Zero-point energy of ²⁷Al²⁸Si from local energies

The ⁴Σ⁻ state of ²⁷Al²⁸Si, not rotating and with electron spin ignored, is modelled in cm⁻¹ on the whole line by

H = −1.767 d²/dx² + V, V = 20640y² − 1100y³ + 1500y⁴, y = 1 − e⁻ˣ < 1.

Here x = 1.2(r − 2.427) for a bond length r in Å, and the reduced mass 13.735 u gives the kinetic coefficient K = 1.767. V was fitted to CCSD(T)/def2-TZVPP energies from 2.15 to 2.90 Å (rms error 2 cm⁻¹ about its unrounded minimum) and made to keep a single well outside that range; the rounded numbers define H.

Enclose the lowest eigenvalue E₀, and test the spectroscopic formulas for ²⁷Al²⁸Si against it. All claims are about this model, not about experiment.

Bounds, including any figure marked "at least", are rounded outwards (lower ones down, upper ones up). Slacks and percentages come from the printed numbers.

Expanding, V = 20640(x² − 1.053x³ + 0.7359x⁴ + …). Perturbation theory then gives levels Y₀₀ + ωₑ(v + ½) − ωₑxₑ(v + ½)², with ωₑ = 2√(1.767·20640) = 381.947012, ωₑxₑ = 1.725044 and Dunham's constant Y₀₀ = 0.058829.

A Morse curve D(y − η)² has levels (2v + 1)√(KD)(1 − η) − K(v + ½)². With D = 20438 and η = 0, V minus that curve is about 202y² − 1100y³ + 1500y⁴, which is at least 0 (lowest at y = 0.000). So

E₀ ≥ √(1.767·20438) − 1.767/4 ≥ 189.59.

For A = d/dx + W(y), H = K A†A + U with U = V − KW² + K(1 − y)dW/dy, so E₀ ≥ min U. A linear W repeats the Morse comparison. A term wy² in W would cancel the −1100y³ at w ≈ −2.88, and keeps U bounded below for |w| < √(1500/1.767) = 29.1. Take

W = −0.5266 + 108.13y − 2.87y²,
U ≈ 190.5757 + 0.02212y − 15.13y² − 3.283y³ + 1485y⁴.

U has minima 190.5368 at y = −0.071 and 190.5375 at y = 0.072, so E₀ ≥ 190.536. That removes 94% of the Morse bound's slack. It is still 0.065 under the best upper bound below, 190.6006078. In an uncertified grid solution the discarded K⟨A†A⟩ accounts for 5.4×10⁻⁵ cm⁻¹, and the rest is the mean of U above the bound.

From above, take φ = exp(−107.66x − 108.2e⁻ˣ). Integrating by parts, 216.4⟨yⁿ⁺¹⟩ = (1.08 − n)⟨yⁿ⟩ + n⟨yⁿ⁻¹⟩, so ⟨y⟩ = 0.004991, ⟨y²⟩ = 0.0046229171, ⟨y³⟩ = 2.6471×10⁻⁵ and ⟨y⁴⟩ = 6.3854×10⁻⁵. The kinetic energy is 1.767·107.66/2, and

E₀ ≤ ⟨H⟩ ≈ 95.117610 + 95.417009 − 0.029119 + 0.095780, at most 190.60129.

The local energy Hφ/φ ≈ 190.674 + 15.3y − 46.69y² − 1100y³ + 1500y⁴ has variance σ² = 0.81521. Also V ≥ 20460(y − 0.0002)² − 1, which puts E₁ above 565.3. Temple's inequality, E₀ ≥ ⟨H⟩ − σ²/(E₁ − ⟨H⟩), then lowers ⟨H⟩ by 0.81521/(565.3 − 190.60129) ≈ 0.002176, to E₀ ≥ 190.59910.

Now multiply φ by a polynomial F(y). Any positive ψ gives Barta's bound E₀ ≥ min Hψ/ψ, which is the factorization with W = −ψ′/ψ; a linear program chooses F for it. Temple's bound uses the F of lowest energy (Ritz's). Each slack is the distance below 190.6006078, relative to the anharmonic shift |E₀ − ωₑ/2| = 0.373.

degree ≤ | Barta | slack | Temple | slack | Ritz (upper) | time
0 | 138.84 | 13900% | 190.59910 | 0.40% | 190.60129 | 300 ms
2 | 188.55 | 550% | 190.5991 | 0.40% | 190.60128 | 400 ms
4 | 190.555 | 12% | 190.6006075 | 8.0×10⁻⁵% | 190.6006079 | 500 ms
6 | 190.60046 | 0.040% | 190.6006077 | 2.7×10⁻⁵% | 190.6006078 | 800 ms
8 | 190.600597 | 0.0029% | 190.6006077 | 2.7×10⁻⁵% | 190.6006078 | 1.1 s

Barta's certificate for degree ≤ 4 is F = 1 − 0.01345y + 0.028y² + 0.978y³ + 0.45y⁴. Its local energy dips to 357 at y = −1.472, 190.5554 at y = −0.068 and 190.5556 at y = 0.066, while φ has an rms width of 0.068 in y. Sturm's theorem shows that neither F nor (H − 190.555)(Fφ)/φ has a root with y ≤ 1.

Barta's bound passes Temple's for φ alone at degree 6. For ²⁷Al²⁸Si the best enclosure is 190.6006077 ≤ E₀ ≤ 190.6006078 cm⁻¹. Hence ωₑ/2 = 190.974 is too high by at least 0.37, ωₑ/2 − ωₑxₑ/4 = 190.5422 is too low by at least 0.058 and ωₑ/2 − ωₑxₑ/4 + Y₀₀ = 190.601074 is too high by at least 0.00046.

Gaps and ratios use the printed bounds unless stated. Intermediate decimals and uncertified values are each rounded from full precision. The final lower bound is the table's at degree 6, and the worked certificates are lower rungs.